Contact forces on a line: energy bounds for AAAABC with masses 1 : 1 : 1

Particles on a continuous line, at zero total momentum, have H = Σpᵢ²/2mᵢ − Σgᵢⱼ δ(xᵢ − xⱼ), with ħ = 1, masses m_A = 1, m_B = 1 and m_C = 1, and couplings g_AA = 0, g_AB = 1, g_AC = 2 and g_BC = 2. Like particles are bosons. Bound the bottom E of the spectrum of AAAABC, and test its stability.

Bounds given as decimals are rounded outwards (lower ones down, upper ones up), and decimal values of ε down. Percentages come from the printed numbers.

Pairs. If the kinetic energy is shared out as Σaᵢⱼpᵢⱼ², with pᵢⱼ conjugate to xᵢ − xⱼ, each attractive pair contributes at least −g²/4a. With μ the reduced mass, the naive a = 1/(10μ) drops the pairs' overall motion, and Hall and Post's a = (mᵢ + mⱼ)/(2μΣm) does not. Their optimized version also mixes spectators' momenta into each pᵢⱼ (particles are numbered alphabetically). Percentages are gaps to the best upper bound, relative to its size.
The attractive pairs AB, AC and BC get a = (1/5, 1/5, 1/5) and E ≥ 4 × (−5/4) + 4 × (−5) − 5 = −30 (228%), or a = (1/3, 1/3, 1/3) and E ≥ 4 × (−3/4) + 4 × (−3) − 3 = −18 (97%). With p₁₅ = (p₁ − p₅)/2 − (28/193)(p₂ + p₃ + p₄) − (43/386)p₆, p₁₆ = (p₁ − p₆)/2 − (27/112)(p₂ + p₃ + p₄) − (17/84)p₅ and p₅₆ = (p₅ − p₆)/2 − (1/10)(p₁ + p₂ + p₃ + p₄), the shares can be a = (0.34422, 0.64958, 0.56191), rounded down, and E ≥ −10.843 (18%).

Orderings. Cut space into the orderings of the particles, and split each contact's g into shares y and y′ for the two orderings that meet there. In one ordering, give the particles numbers u that step up by y from left to right. Completing the squares |∂ᵢΨ + 2mᵢuᵢΨ|², with Σmu shifted to 0, absorbs those shares and leaves the energy ε = −2[Σmu² − (Σmu)²/Σm], so E ≥ min ε. One choice is y = g/2. Another is Barta's, 2mᵢuᵢ = −∂ᵢ ln ψ for ψ = exp(−Σκᵢⱼ|xᵢ − xⱼ|) with κ = μg, and then ε is ψ's local energy. Mirror images are counted together.
Here κ = 0 (AA), 1/2 (AB), 1 (AC) and 1 (BC).
ordering | ε for y = g/2 | 2mu from ψ | its ε
AAAABC | −11/3 | −3/2, −3/2, −3/2, −3/2, 1, 5 | −35/2
AAAACB | −7 | −3/2, −3/2, −3/2, −3/2, 3, 3 | −27/2
AAABAC | −77/12 | −3/2, −3/2, −3/2, 0, −1/2, 5 | −16
AAABCA | −43/4 | −3/2, −3/2, −3/2, 0, 3, 3/2 | −9
AAACAB | −149/12 | −3/2, −3/2, −3/2, 1, 1/2, 3 | −17/2
AAACBA | −149/12 | −3/2, −3/2, −3/2, 1, 2, 3/2 | −7
AABAAC | −23/4 | −3/2, −3/2, −1, −1/2, −1/2, 5 | −31/2
AABACA | −173/12 | −3/2, −3/2, −1, −1/2, 3, 3/2 | −17/2
AABCAA | −41/3 | −3/2, −3/2, −1, 1, 3/2, 3/2 | −11/2
AACAAB | −47/4 | −3/2, −3/2, −1, 1/2, 1/2, 3 | −15/2
AACABA | −197/12 | −3/2, −3/2, −1, 1/2, 2, 3/2 | −6
ABAAAC | −53/12 | −3/2, −2, −1/2, −1/2, −1/2, 5 | −16
ABAACA | −47/4 | −3/2, −2, −1/2, −1/2, 3, 3/2 | −9
ACAAAB | −101/12 | −3/2, −3, 1/2, 1/2, 1/2, 3 | −21/2
BAAAAC | −29/12 | −3, −1/2, −1/2, −1/2, −1/2, 5 | −35/2
Halving is limited by AACABA, where u = (0, 0, 1, 2, 5/2, 3) and E ≥ −2[81/4 − (17/2)²/6] = −197/12 (79%). Barta's choice is limited by AAAABC, and gives E ≥ −35/2 (91%).

Best shares. Maximizing min ε, with y + y′ ≥ g at each contact, is a convex problem, whose solution is rounded here. The last column compares its multipliers with the orderings' probabilities in the best one-term trial state, each rounded so that they add up to 1.
ordering | y | ε | probability
AAAABC | 0, 0, 0, 0.92, 1.47 | −9.465 | 0.048 / 0.033
AAAACB | 0, 0, 0, 1.59, 0.53 | −9.457 | 0.059 / 0.047
AAABAC | 0, 0, 0.59, 0.08, 1.84 | −9.457 | 0.055 / 0.039
AAABCA | 0, 0, 0.66, 1.24, 0.16 | −9.464 | 0.080 / 0.087
AAACAB | 0, 0, 1.03, 0.41, 0.89 | −9.447 | 0.067 / 0.067
AAACBA | 0, 0, 1.14, 0.76, 0.11 | −9.399 | 0.087 / 0.102
AABAAC | 0, 0.3, 0.41, 0, 1.89 | −9.496 | 0.056 / 0.041
AABACA | 0, 0.34, 0.34, 1.34, 0.11 | −9.481 | 0.083 / 0.090
AABCAA | 0, 0.39, 1, 0.66, 0 | −9.454 | 0.094 / 0.116
AACAAB | 0, 0.51, 0.97, 0, 0.94 | −9.431 | 0.066 / 0.070
AACABA | 0, 0.59, 0.86, 0.61, 0.06 | −9.482 | 0.087 / 0.107
ABAAAC | 0.03, 0.7, 0, 0, 1.93 | −9.413 | 0.050 / 0.038
ABAACA | 0.04, 0.66, 0, 1.41, 0.07 | −9.428 | 0.076 / 0.083
ACAAAB | 0.01, 1.49, 0, 0, 0.96 | −9.410 | 0.056 / 0.055
BAAAAC | 0.97, 0, 0, 0, 1.99 | −9.456 | 0.036 / 0.025
So E ≥ −9.496, and with six decimals in y, E ≥ −9.450 (3.2%, 0.2 s).

Upper bounds. The state exp(−Σ c × gap between neighbours) is continuous if each rate c depends only on the two groups that the gap separates, and an ordering then has weight Π1/c, as does its mirror image.
Barta's ψ has c = 3/2 (A|AAABC), 3 (B|AAAAC), 5 (C|AAAAB), 3 (AA|AABC), 7/2 (AB|AAAC), 9/2 (AC|AAAB), 6 (BC|AAAA), 9/2 (AAA|ABC) and 4 (AAB|AAC), and the weighted mean of its ε gives E ≤ −8.735. Rates (1.9, 2.9, 4.2, 3.5, 3.8, 4.5, 5.4, 4.6, 4.4) give −9.100, and a sum of six such terms gives −9.159 (6.7 s).

Result. The same method bounds the fragments, whose energies are the break-up thresholds. For the whole cluster, −9.450 ≤ E ≤ −9.159. The thresholds obey E(AAABC) ≥ −7.141, E(AABC) + E(AA) ≥ −4.938, E(AAAAC) ≥ −4.669 and E(AAAC) + E(AB) ≥ −3.625, and the rest are no lower than the last, so AAAABC is stable by at least 2.0.